The transverse-field Ising model on a 14-site fragment of the body-centred cubic lattice, at Γ = 0.5

With Pauli matrices on 14 sites, H = C − Γ Σ Xᵢ and C = Σ J ZᵢZⱼ over 21 bonds:
J = −1 on 1–2, 1–3, 2–4, 2–5, 2–6, 3–5, 3–6, 3–7, 4–8, 4–9, 5–9, 6–9, 8–10, 8–11, 8–12, 9–11, 9–12, 10–13, 11–13, 12–13, 13–14
Bound the lowest energy E₀.

Bounds are rounded outwards (lower ones down, upper ones up), and the values g(b) are rounded down before they are summed. Errors come from the printed bounds.

C is least, −21, in 2 configurations, such as all up. So −21 − 14×0.5 = −28 ≤ E₀ ≤ −21. Give each site half of its bonds' energy, of size at most ½Σ|J|. Xᵢ anticommutes with that, so E₀ ≥ −2×√(0.5² + 0.5²) − 2×√(0.5² + 1²) − 5×√(0.5² + 1.5²) − 4×√(0.5² + 2²) − √(0.5² + 2.5²) ≥ −22.352.

No off-diagonal element is positive, so E₀ ≥ min Hψ/ψ over configurations, for any ψ > 0 (Barta). Take ψ = r^(C/2) with r = 0.58. If flipping site i raises C by 2bᵢ, then Hψ/ψ = Σ g(bᵢ) with g(b) = −b/2 − 0.5×0.58ᵇ, which is at least −2.533 at b = 5, −2.057 at 4, −1.598 at 3, −1.169 at 2, −0.79 at 1, −0.5 at 0, −0.363 at −1, −0.487 at −2, −1.063 at −3, −2.419 at −4, −5.118 at −5. The worst configuration at 7 of the 22 values of C:
C | configurations | down spins of the worst | Hψ/ψ
−21 | 2 | {} | g(5) + 4g(4) + 5g(3) + 2g(2) + 2g(1) ≥ −22.669
−19 | 4 | {7} | g(5) + 3g(4) + 5g(3) + 3g(2) + g(1) + g(−1) ≥ −21.354
−17 | 6 | {1} | g(5) + 2g(4) + 5g(3) + 3g(2) + 2g(1) + g(−2) ≥ −20.211
−7 | 732 | {1,9} | 2g(4) + 3g(2) + 7g(1) + g(−2) + g(−5) ≥ −18.756
1 | 3028 | {1,2,3,9} | 2g(4) + 2g(2) + 3g(1) + 2g(−1) + 2g(−2) + 2g(−3) + g(−5) ≥ −17.766
7 | 732 | {7,8,9,13} | g(4) + 2g(2) + 2g(1) + 3g(−1) + g(−2) + 2g(−3) + 2g(−4) + g(−5) ≥ −19.633
21 | 2 | {2,3,8,9,13} | 2g(−1) + 2g(−2) + 5g(−3) + 4g(−4) + g(−5) ≥ −21.809
The other 15 values of C give at least −21.214, so Barta's bound is E₀ ≥ −22.669.

The eigenvector certifies −21.72183 ≤ E₀ ≤ −21.72182. It has mean X ≈ 0.20, and weight ≈ 0.82 on the 2 minima of C. Optimized Barta and Rayleigh bounds, with sizes counted after symmetry, and errors from that upper end relative to the 0.72182 that it gains below −21:
  log ψ ∝ C (1 parameter): −22.644 (128%) and −21.486 (33%)
  a weight per bond (8 parameters): −22.445 (100%) and −21.550 (24%)
  + ZᵢZⱼ at distance 2 (19 parameters, 0.1 s): −21.772 (7.0%) and −21.678 (6.1%)
  + all ZᵢZⱼ (37 parameters, 0.2 s): −21.751 (4.0%) and −21.710 (1.6%)
  + any function of each bᵢ (46 parameters, 1 s): −21.7256 (0.52%) and −21.7192 (0.36%)
Minimizing ⟨H⟩ subject only to ⟨O†O⟩ ≥ 0 needs no enumeration. It gives −21.806 (12%; 118 moments) with O spanned by 1 and single Paulis, −21.806 (12%; 239 moments) with bond ZZ too and −21.72251 (0.096%; 1425 moments, 2 s) with all bond strings.

The two simple lower bounds at other fields, each retuned:
Γ | anticommutation ≥ | r | Barta ≥ | E₀ ≤
0.25 | −21.36 | 0.483 | −21.57 | −21.18
1 | −25.72 | 0.6873 | −26.00 | −23.79
3 | −47.51 | 0.8538 | −47.58 | −44.00
10 | −141.79 | 0.9515 | −141.80 | −140.53